The order of the levels of a one-electron model of I

In the continuum in three dimensions, H = −½∇² + V(r) in atomic units, with V(r) = −(1 + 52/(1 + 3.7(e^(1.4r) − 1)))/r. The parameters are round model values. A level's label starts with its number of radial nodes plus ℓ + 1. In what order do the bound levels come, as 53 spin-½ particles fill them, and how short a proof does each step have?

Bounds are rounded outwards (lower ones down, upper ones up), and each staircase's heights away from the curve that it bounds, sometimes with an extra margin. Gaps between levels come from the printed numbers.

At a fixed energy ε, w = √r times the radial function obeys w″ = Qw in the variable ln r, with Q = (ℓ + ½)² + 2r²(V − ε). By Sturm's theorem its zeros count the sector's levels below ε, and raising Q can only remove zeros. So a staircase above Q can prove that one level is below ε, and a staircase below Q that the next is above. The table lists consecutive levels from a validated integration, leaving out the deepest, with the running number of states. It then gives the gap to the next level, between the middles of their intervals and relative to the lower one's binding energy, a separating ε, and the fewest steps found for the two staircases, with at most 60 each and round radii.

level | E between | states | gap | ε | steps
3p | −27.89 and −27.88 | 18 | 31% | −22 | 24 + 18
3d | −19.30 and −19.29 | 28 | 75% | −12 | 9 + 12
4s | −4.891 and −4.890 | 30 | 30% | – | none found
4p | −3.430 and −3.429 | 36 | 71% | −1.7 | 17 + 19
4d | −0.9853 and −0.9852 | 46 | 59% | −0.7 | 43 + 38
5s | −0.4085 and −0.4084 | 48 | 55% | – | none found
5p | −0.1857 and −0.1856 | 54 | 48% | −0.12 | 23 + 45
6s | −0.09746 and −0.09745 | 56 | 32% | – | none found
6p | −0.06583 and −0.06582 | 62 | 14% | – | none found
5d | −0.05666 and −0.05665 | 72 | – | – | –
In this model the 53 particles leave one place free in 5p.

Two of these pairs of staircases are written out below. On a step of height ±k², let a be k times its length in ln r. Then y = w′/w becomes k(y + k tanh a)/(k + y tanh a) for +k², and k(y − k tan a)/(k + y tan a) for −k². A finite first step starts w at y = k, and the last step adds a zero if it's entered with y < −k. A wall is an infinitely high step, which starts w at zero or ends the count. Each row gives the radius where a step ends, its height (proved in interval arithmetic), a, the new y and the zeros so far. The proof itself uses unrounded a and y.

For 3d < −12, Q = 6.25 − 2r + 24r² − 1040r/(37e^(1.4r) − 27), and a staircase above Q must give at least one zero:
r | height | a | y | zeros
0.064 | 6.26 | – | 2.502 | 0
0.105 | 1.28 | 0.5601 | 1.449 | 0
0.14 | −0.58 | 0.2191 | 0.8986 | 0
0.185 | −1.64 | 0.3569 | 0.3338 | 0
0.34 | −2.48 | 0.9584 | −1.466 | 0
0.42 | −1.38 | 0.2482 | −2.579 | 0
0.55 | 1.6 | 0.3411 | −6.552 | 0
0.93 | 16.28 | 2.119 | 4.556 | 1
∞ | wall | – | – | 1

For 4s > −12, Q = 0.25 − 2r + 24r² − 1040r/(37e^(1.4r) − 27), and a staircase below Q must give at most three zeros:
r | height | a | y | zeros
0.0013 | 0.11 | – | 0.3317 | 0
0.0033 | −0.1 | 0.2946 | 0.1788 | 0
0.0058 | −0.35 | 0.3336 | −0.02374 | 0
0.0091 | −0.67 | 0.3687 | −0.3438 | 0
0.0135 | −1.09 | 0.4118 | −0.9342 | 0
0.021 | −1.75 | 0.5845 | −3.396 | 0
0.058 | −4.38 | 2.126 | −0.006458 | 1
0.085 | −5.78 | 0.9189 | −3.168 | 1
0.49 | −8.96 | 5.244 | 0.6880 | 3
0.62 | −5.94 | 0.5735 | −0.7496 | 3
0.82 | −2.32 | 0.4259 | −1.854 | 3
∞ | 5.23 | – | k ≈ 2.287 | 3

For 4p < −1.7, Q = 2.25 − 2r + 3.4r² − 1040r/(37e^(1.4r) − 27), and a staircase above Q must give at least three zeros:
r | height | a | y | zeros
0.0155 | 2.26 | – | 1.503 | 0
0.026 | 0.73 | 0.4419 | 1.074 | 0
0.036 | −0.17 | 0.1342 | 0.7532 | 0
0.046 | −0.96 | 0.2402 | 0.4320 | 0
0.057 | −1.67 | 0.2771 | 0.05885 | 0
0.07 | −2.38 | 0.3169 | −0.4416 | 0
0.088 | −3.14 | 0.4055 | −1.346 | 0
0.175 | −4.06 | 1.385 | 4.720 | 1
0.235 | −6.97 | 0.7783 | 0.7664 | 1
0.65 | −8.02 | 2.881 | 1.639 | 2
0.81 | −6.71 | 0.5700 | −0.01514 | 2
0.97 | −5.12 | 0.4079 | −0.9958 | 2
1.15 | −3.11 | 0.3002 | −1.868 | 2
1.4 | −0.06 | 0.04818 | −2.974 | 2
1.8 | 5.35 | 0.5813 | −5.393 | 2
2.9 | 23.63 | 2.318 | 7.093 | 3
∞ | wall | – | – | 3

For 4d > −1.7, Q = 6.25 − 2r + 3.4r² − 1040r/(37e^(1.4r) − 27), and a staircase below Q must give at most one zero:
r | height | a | y | zeros
0.051 | 1.99 | – | 1.411 | 0
0.069 | 0.91 | 0.2884 | 1.186 | 0
0.085 | 0.08 | 0.05899 | 0.9645 | 0
0.1 | −0.6 | 0.1259 | 0.7485 | 0
0.115 | −1.2 | 0.1531 | 0.5242 | 0
0.13 | −1.73 | 0.1613 | 0.2914 | 0
0.15 | −2.35 | 0.2194 | −0.04838 | 0
0.17 | −2.86 | 0.2117 | −0.4143 | 0
0.2 | −3.49 | 0.3036 | −1.074 | 0
0.24 | −4.11 | 0.3696 | −2.340 | 0
0.59 | −5.03 | 2.017 | 0.7373 | 1
0.68 | −4.42 | 0.2985 | 0.08167 | 1
0.78 | −3.81 | 0.2678 | −0.4488 | 1
0.88 | −2.99 | 0.2086 | −0.8621 | 1
1 | −2.05 | 0.1830 | −1.269 | 1
1.15 | −0.81 | 0.1258 | −1.682 | 1
1.35 | 0.88 | 0.1504 | −2.106 | 1
1.75 | 3.3 | 0.4714 | −2.665 | 1
∞ | 8.63 | – | k ≈ 2.938 | 1